Entropy of a five-state model with exclusions on the square lattice

Each site of the infinite square lattice is in one of the states a, b, c, d, e. Nearest neighbours may not form the pairs ad, ae, bb, bc, cc, dd or ee, in either order. All allowed configurations have weight 1. Bound κ = lim Z^(1/N), where Z sums these weights on a rectangle of N sites with free boundaries. The entropy per site is ln κ.

Bounds are rounded outwards (lower ones down, upper ones up). Gaps and percentages come from the printed numbers.

Let λₙ and μₙ be the growth factors of Z per row on an open strip and on a cylinder, with rows of n sites. Building Z column by column instead uses a matrix S that is symmetric, because the weights are mirror symmetric. Rayleigh's principle for S, with half of a strip as trial vector, gives κ^(n−m) ≥ λₙ/λₘ for odd m < n, and tr Sⁿ gives κⁿ ≤ μₙ for even n (Calkin–Wilf).

Each growth factor is the top eigenvalue of a transfer matrix T. Rows equivalent under spatial symmetry, exchanging d with e or exchanging b with c form one class, as do those joined by a slash, which continue alike. Entry (i, j) sums the weights of all rows of class j that can follow one of class i. Rows that are forbidden, or that nothing can follow, are left out.

Strip of 1, on a, b, d: T = [1 2 0; 1 0 2; 0 2 1], so λ₁ = 3.
Strip of 2, on aa, ab, bd, de: T = [1 4 0 0; 1 2 4 0; 0 2 4 1; 0 0 4 1] has the characteristic factor x² − 7x + 2, so λ₂ = (7 + √41)/2 ≈ 6.7016. Closing it changes nothing, so μ₂ = λ₂.
Strip of 3, on aaa, aab, aba, abd, bab/bac, bdb/bdc, bde, dbd, dbe, ded: T = [1 4 2 0 4 0 0 0 0 0; 1 2 2 4 0 0 0 0 0 0; 1 4 0 0 4 8 0 0 0 0; 0 2 0 0 4 8 2 0 0 0; 1 0 2 8 0 0 0 4 4 0; 0 0 2 8 0 0 0 4 4 1; 0 0 0 2 0 0 2 2 2 1; 0 0 0 0 4 8 4 0 0 1; 0 0 0 0 4 8 4 0 0 0; 0 0 0 0 0 4 4 2 0 1] maps (17, 14, 30, 29, 34, 34, 14, 30, 29, 17) to (269, 221, 481, 464, 545, 545, 221, 481, 464, 269), so 221/14 ≤ λ₃ ≤ 481/30. Numerically, λ₃ ≈ 15.998.
Cylinder of 3, on aaa, aab, bde: T = [1 6 0; 1 4 0; 0 0 4] has the characteristic factor x² − 5x − 2, so μ₃ = (5 + √33)/2 ≈ 5.3723.
Strip of 4, on aaaa, aaab, aaba, aabd, abab/abac, abdb/abdc, abde, baab/baac, babd/bacd, bdbd/bdcd, bdbe/bdce, bdeb/bdec, bded, dbde, dbed, dede: T = [1 4 4 0 8 0 0 4 0 0 0 0 0 0 0 0; 1 2 4 4 4 0 0 0 8 0 0 0 0 0 0 0; 1 4 2 0 4 8 0 4 0 0 0 0 0 0 0 0; 0 2 0 0 4 8 2 4 0 0 0 0 0 0 0 0; 1 2 2 4 4 8 0 0 8 8 8 0 0 0 0 0; 0 0 2 4 4 8 0 0 8 8 8 0 2 0 0 0; 0 0 0 2 0 0 0 0 4 4 4 4 2 0 0 0; 1 0 4 8 0 0 0 0 0 0 0 0 0 0 0 0; 0 2 0 0 4 8 2 0 8 8 8 0 0 2 2 0; 0 0 0 0 4 8 2 0 8 8 8 0 2 2 2 1; 0 0 0 0 4 8 2 0 8 8 8 0 2 2 2 0; 0 0 0 0 0 0 4 0 0 0 0 0 0 4 4 1; 0 0 0 0 0 4 2 0 0 4 4 0 2 4 2 1; 0 0 0 0 0 0 0 0 4 4 4 4 4 2 0 1; 0 0 0 0 0 0 0 0 4 4 4 4 2 0 2 0; 0 0 0 0 0 0 0 0 0 8 0 4 4 4 0 1] maps (18, 24, 23, 21, 59, 59, 21, 7, 59, 59, 59, 7, 24, 23, 21, 18) to (706, 950, 896, 826, 2320, 2302, 826, 278, 2302, 2320, 2302, 278, 950, 896, 826, 706), so 896/23 ≤ λ₄ ≤ 278/7. Numerically, λ₄ ≈ 39.137.
Cylinder of 4, on aaaa, aaab, abab/abac, abdb/abdc, bdbd/bdcd, bdbe/bdce, bded, dede: T = [1 8 8 0 0 0 0 0; 1 6 4 8 0 0 0 0; 1 4 4 16 8 8 0 0; 0 2 4 16 8 8 2 0; 0 0 4 16 8 8 4 1; 0 0 4 16 8 8 4 0; 0 0 0 4 4 4 6 1; 0 0 0 0 8 0 8 1] maps (7, 9, 23, 23, 23, 23, 9, 7) to (263, 337, 871, 864, 871, 864, 337, 263), so 337/9 ≤ μ₄ ≤ 871/23. Numerically, μ₄ ≈ 37.656.

Each eigenvalue lies between a Rayleigh quotient and the largest ratio (Tv)ᵢ/vᵢ of a positive vector (Collatz–Wielandt), and what follows uses those enclosures unrounded, or the exact values. The table takes the best m, and gives the least gap so far in ln κ over the entropy, Δ ≈ 0.906 per site. The time at n = 5 includes finding μ₅.
n | m | κ ≥ | κ ≤ | gap/Δ | time
2 | 1 | 2.2338 | 2.5888 | 16% | <0.01 s
3 | 1 | 2.3092 | – | 13% | <0.01 s
4 | 3 | 2.4463 | 2.4772 | 1.4% | 0.02 s
5 | 3 | 2.4559 | – | 0.95% | 0.08 s
6 | 5 | 2.4714 | 2.4741 | 0.12% | 0.6 s
7 | 5 | 2.4723 | – | 0.080% | 0.6 s
8 | 7 | 2.47372 | 2.47395 | 0.010% | 21 s

Parity matters here: μ₃^(1/3) = 1.751 is below κ.

Altogether 0.905723 ≤ ln κ ≤ 0.905817. Averaging each interaction independently, like Pauling, gives κ ≈ 5 × (3/5)² = 1.8000, whose logarithm lies 35% of Δ below the lower bound.